Magnetization steps of spins 1/2 on a pentagonal antiprism

All 10 sites have spin s = 1/2. H = Σ J Sᵢ·Sⱼ over 20 bonds:
J = 2 on 1–2, 1–5, 2–3, 3–4, 4–5, 6–7, 6–10, 7–8, 8–9, 9–10
J = 1 on 1–6, 1–7, 2–7, 2–8, 3–8, 3–9, 4–9, 4–10, 5–6, 5–10
Bound the lowest energy E(S) of each total spin. With M the total Sᶻ, which M are provably the ground state's in H − hM?

Bounds on E(S) are rounded outwards (lower ones down, upper ones up), and the largest ε is rounded up. Gaps, steps and percentages come from the printed numbers.

The polarized state has E(5) = 10×0.5 + 10×0.25 = 7.5. A magnon Σ uᵢS⁻ᵢ lowers this by ε if εuᵢ = Σⱼ J sⱼ(uᵢ − uⱼ). Here Σⱼ J sⱼ is 3 on every site, which leads to ε(ε − 2)(ε² − (13/2)ε + 31/4)²(ε² − (15/2)ε + 55/4)² = 0. The largest ε is the top root of ε² − (13/2)ε + 31/4, just under 4.9271 (2-fold). Magnons are bosons whose hard cores and SᶻSᶻ repulsion (J > 0) only raise the energy, so E(5 − k) ≥ 7.5 − 4.9271k, and ε is the saturation field.

For S = 2, split H − 5.25M into solvable pieces and their symmetry images, whose minima add up to a lower bound. S(A) sums the spins on the sites A, and a ⊗ b → c gives the sizes of two spins and of their sum. M′ is a piece's own M:
  1.5 S₁·S₂ − 1.5M′ is least at 1/2 ⊗ 1/2 → 0: 1.5×(−0.75) − 1.5×0 = −1.125; likewise S₁·S₅, S₂·S₃, S₃·S₄, S₄·S₅, S₆·S₇, S₆·S₁₀, S₇·S₈, S₈·S₉ and S₉·S₁₀
  0.25 S(1,2,7)² − 0.75M′ is least at spin 1/2: 0.25×0.75 − 0.75×(1/2) = −0.1875 [10 images]
Bonds in several pieces get their full J: 1.5 + 0.5 = 2 on 1–2; 2×0.5 = 1 on 1–6 (and bonds equivalent by symmetry). The pieces' fields total 2×1.5 + 3×0.75 = 5.25 on every site. Subtract the squares' s(s+1) terms, 5.625. The sum is −10×1.125 − 10×0.1875 − 5.625 = −18.75, so at M = S, E(S) ≥ −18.75 + 5.25S.

A moment bound minimizes ⟨H⟩ requiring only ⟨O†O⟩ ≥ 0 for spin polynomials O of a given degree (at degree 3, scalars and vectors on connected sites), and that S² acts as S(S+1) in the moments used. From degree 2 it also uses two facts about a sector's lowest state: ⟨[H, Sᵢ·Sⱼ×Sₖ]⟩ = 0, and ⟨[O, [H, O]]⟩ ≥ 0 for O = Σ c Sᵢ·Sⱼ. At S = 2 the sizes are 5 (<0.1 s), 51 (<0.1 s) and 221 (0.1 s) moments. Certified bounds on E(S), with the pieces retuned for each S:
S | multiplets | magnons ≥ | pieces ≥ | degree 1 ≥ | degree 2 ≥ | degree 3 ≥ | trial ≤
4 | 9 | 2.572 | 2.250 | −4.599 | 2.462 | 2.572 | 2.573
3 | 35 | −2.355 | −3.000 | −8.541 | −2.070 | −1.847 | −1.753
2 | 75 | −7.282 | −8.250 | −11.497 | −5.730 | −5.439 | −5.154
1 | 90 | −12.209 | −11.250 | −13.468 | −7.989 | −7.808 | −7.749
0 | 42 | −17.136 | −11.250 | −14.453 | −8.738 | −8.605 | −8.604

Relative to the spectrum's width, about 7.5 + 8.604 = 16.104, the worst gaps to the trial energies are 53% for magnons (at S = 0), 22% for pieces (at S = 1), 45% for degree 1 (at S = 4), 3.6% for degree 2 (at S = 2) and 1.8% for degree 3 (at S = 2).

M = S is lowest wherever its trial energy − hS is below the lower bound − hS′ of every other spin S′. That proves these steps below saturation:
  M = 0 between h = 0 and −7.808 + 8.604 = 0.796
  M = 1 between h = −7.749 + 8.605 = 0.856 and −5.439 + 7.749 = 2.31
  M = 2 between h = −5.154 + 7.808 = 2.654 and −1.847 + 5.154 = 3.307
  M = 3 between h = −1.753 + 5.439 = 3.686 and 2.572 + 1.753 = 4.325
  M = 4 between h = 2.573 + 1.847 = 4.42 and 7.5 − 2.573 = 4.927
The widest of these, at 1/5 of the full M, spans 30% of the saturation field.